Symmetry sectors of the spin-1/2 XXZ model on an octahedron

The bonds ⟨ij⟩ are 1–2, 1–3, 1–4, 1–5, 2–3, 2–4, 2–6, 3–5, 3–6, 4–5, 4–6, 5–6. H = Σ J [SᵢˣSⱼˣ + SᵢʸSⱼʸ + Δ SᵢᶻSⱼᶻ], in the sector whose total Sᶻ is N below its maximum. Enclose the lowest eigenvalue E₀, and find its symmetry, for
  (a) N = 2; J = 4; Δ = 1
  (b) N = 2; J = 4; Δ = −2
  (c) N = 2; J = 4; Δ = 4
  (d) N = 2; J = 4; Δ = 1/2

The distance from E₀ to the levels of any other sector is rounded down.

(a) Split the 15 states by their signs under the site swap (1 2)(3 4)(5 6), the site swap (1 5)(2 6)(3 4) and the site swap (1 6)(2 5)(3 4). In a sector, the amplitudes of a few configurations fix the rest, and each row below gives Hψ at one of them.

Sector (+ + +), on ↓↓↑↑↑↑, ↓↑↓↑↑↑, ↓↑↑↑↓↑, ↓↑↑↑↑↓, ↑↑↓↓↑↑: [[0, 8, 0, 4, 0], [2, 4, 2, 2, 2], [0, 8, 0, 4, 0], [4, 8, 4, −4, 0], [0, 16, 0, 0, −4]]. Its characteristic polynomial is x⁵ + 4x⁴ − 128x³ − 768x² = x²(x − 12)(x + 8)². The lowest root is −8.

Sector (+ + −), on ↓↑↓↑↑↑: one level, −4.

Sector (+ − +), on ↓↑↓↑↑↑: one level, 0.

Sector (+ − −), on ↓↓↑↑↑↑, ↓↑↓↑↑↑: [[0, 8], [2, 0]]. Its polynomial is x² − 16 = (x − 4)(x + 4). The lowest root is −4.

Sector (− + +), on ↓↑↓↑↑↑: one level, 0.

Sector (− + −), on ↓↑↓↑↑↑, ↓↑↑↑↓↑: [[0, 2], [8, 0]]. Its polynomial is that of (+ − −).

Sector (− − +), on ↓↑↓↑↑↑, ↓↑↑↑↑↓: [[−4, 2], [8, −4]]. Its polynomial is x² + 8x = x(x + 8). The lowest root is −8.

Sector (− − −), on ↓↑↓↑↑↑: one level, 4.

So E₀ = −8, in sectors (+ + +) and (− − +). Every level of the other sectors is at least 4.00 higher.

(b) Split the 15 states by their signs under the site swap (1 2)(3 4)(5 6), the site swap (1 5)(2 6)(3 4) and the site swap (1 6)(2 5)(3 4).

Sector (+ + +), on ↓↓↑↑↑↑, ↓↑↓↑↑↑, ↓↑↑↑↓↑, ↓↑↑↑↑↓, ↑↑↓↓↑↑: [[0, 8, 0, 4, 0], [2, 4, 2, 2, 2], [0, 8, 0, 4, 0], [4, 8, 4, 8, 0], [0, 16, 0, 0, 8]]. Its polynomial is x⁵ − 20x⁴ + 16x³ + 768x² = x²(x − 16)(x² − 4x − 48). The lowest root is 2 − 2√13 ≈ −5.2111.

Sector (+ + −), on ↓↑↓↑↑↑: one level, −4.

Sector (+ − +), on ↓↑↓↑↑↑: one level, 0.

Sector (+ − −), on ↓↓↑↑↑↑, ↓↑↓↑↑↑: [[0, 8], [2, 0]]. Its polynomial is x² − 16 = (x − 4)(x + 4). The lowest root is −4.

Sector (− + +), on ↓↑↓↑↑↑: one level, 0.

Sector (− + −), on ↓↑↓↑↑↑, ↓↑↑↑↓↑: [[0, 2], [8, 0]]. Its polynomial is that of (+ − −).

Sector (− − +), on ↓↑↓↑↑↑, ↓↑↑↑↑↓: [[−4, 2], [8, 8]]. Its polynomial is x² − 4x − 48. The lowest root is 2 − 2√13 ≈ −5.2111.

Sector (− − −), on ↓↑↓↑↑↑: one level, 4.

So E₀ = 2 − 2√13 ≈ −5.2111, in sectors (+ + +) and (− − +). Every level of the other sectors is at least 1.21 higher.

(c) Split the 15 states by their signs under the site swap (1 2)(3 4)(5 6), the site swap (1 5)(2 6)(3 4) and the site swap (1 6)(2 5)(3 4).

Sector (+ + +), on ↓↓↑↑↑↑, ↓↑↓↑↑↑, ↓↑↑↑↓↑, ↓↑↑↑↑↓, ↑↑↓↓↑↑: [[0, 8, 0, 4, 0], [2, 4, 2, 2, 2], [0, 8, 0, 4, 0], [4, 8, 4, −16, 0], [0, 16, 0, 0, −16]]. Its polynomial is x⁵ + 28x⁴ + 16x³ − 3456x² − 9216x = x(x² + 8x − 192)(x² + 20x + 48). The factor x² + 8x − 192 first vanishes at −4 − 4√13 ≈ −18.42 and x² + 20x + 48 first vanishes at −10 − 2√13 ≈ −17.21. The lowest root is −4 − 4√13 ≈ −18.4222.

Sector (+ + −), on ↓↑↓↑↑↑: one level, −4.

Sector (+ − +), on ↓↑↓↑↑↑: one level, 0.

Sector (+ − −), on ↓↓↑↑↑↑, ↓↑↓↑↑↑: [[0, 8], [2, 0]]. Each diagonal entry, less the sizes of the rest of its row, gives the start of a Gershgorin disc: −8, −2. So no level is below −8.

Sector (− + +), on ↓↑↓↑↑↑: one level, 0.

Sector (− + −), on ↓↑↓↑↑↑, ↓↑↑↑↓↑: [[0, 2], [8, 0]]. Gershgorin's discs start at −2, −8. So no level is below −8.

Sector (− − +), on ↓↑↓↑↑↑, ↓↑↑↑↑↓: [[−4, 2], [8, −16]]. Its polynomial is x² + 20x + 48. The lowest root is −10 − 2√13 ≈ −17.2111.

Sector (− − −), on ↓↑↓↑↑↑: one level, 4.

So E₀ = −4 − 4√13 ≈ −18.4222, in sector (+ + +). Every level of the other sectors is at least 1.21 higher.

(d) Split the 15 states by their signs under the site swap (1 2)(3 4)(5 6), the site swap (1 5)(2 6)(3 4) and the site swap (1 6)(2 5)(3 4).

Sector (+ + +), on ↓↓↑↑↑↑, ↓↑↓↑↑↑, ↓↑↑↑↓↑, ↓↑↑↑↑↓, ↑↑↓↓↑↑: [[0, 8, 0, 4, 0], [2, 4, 2, 2, 2], [0, 8, 0, 4, 0], [4, 8, 4, −2, 0], [0, 16, 0, 0, −2]]. Its polynomial is x⁵ − 124x³ − 432x² + 640x = x(x² − 6x − 80)(x² + 6x − 8). The factor x² + 6x − 8 first vanishes at −3 − √17 ≈ −7.12 and x² − 6x − 80 first vanishes at 3 − √89 ≈ −6.43. The lowest root is −3 − √17 ≈ −7.1231.

Sector (+ + −), on ↓↑↓↑↑↑: one level, −4.

Sector (+ − +), on ↓↑↓↑↑↑: one level, 0.

Sector (+ − −), on ↓↓↑↑↑↑, ↓↑↓↑↑↑: [[0, 8], [2, 0]]. Its polynomial is x² − 16 = (x − 4)(x + 4). The lowest root is −4.

Sector (− + +), on ↓↑↓↑↑↑: one level, 0.

Sector (− + −), on ↓↑↓↑↑↑, ↓↑↑↑↓↑: [[0, 2], [8, 0]]. Its polynomial is that of (+ − −).

Sector (− − +), on ↓↑↓↑↑↑, ↓↑↑↑↑↓: [[−4, 2], [8, −2]]. Its polynomial is x² + 6x − 8. The lowest root is −3 − √17 ≈ −7.1231.

Sector (− − −), on ↓↑↓↑↑↑: one level, 4.

So E₀ = −3 − √17 ≈ −7.1231, in sectors (+ + +) and (− − +). Every level of the other sectors is at least 3.12 higher.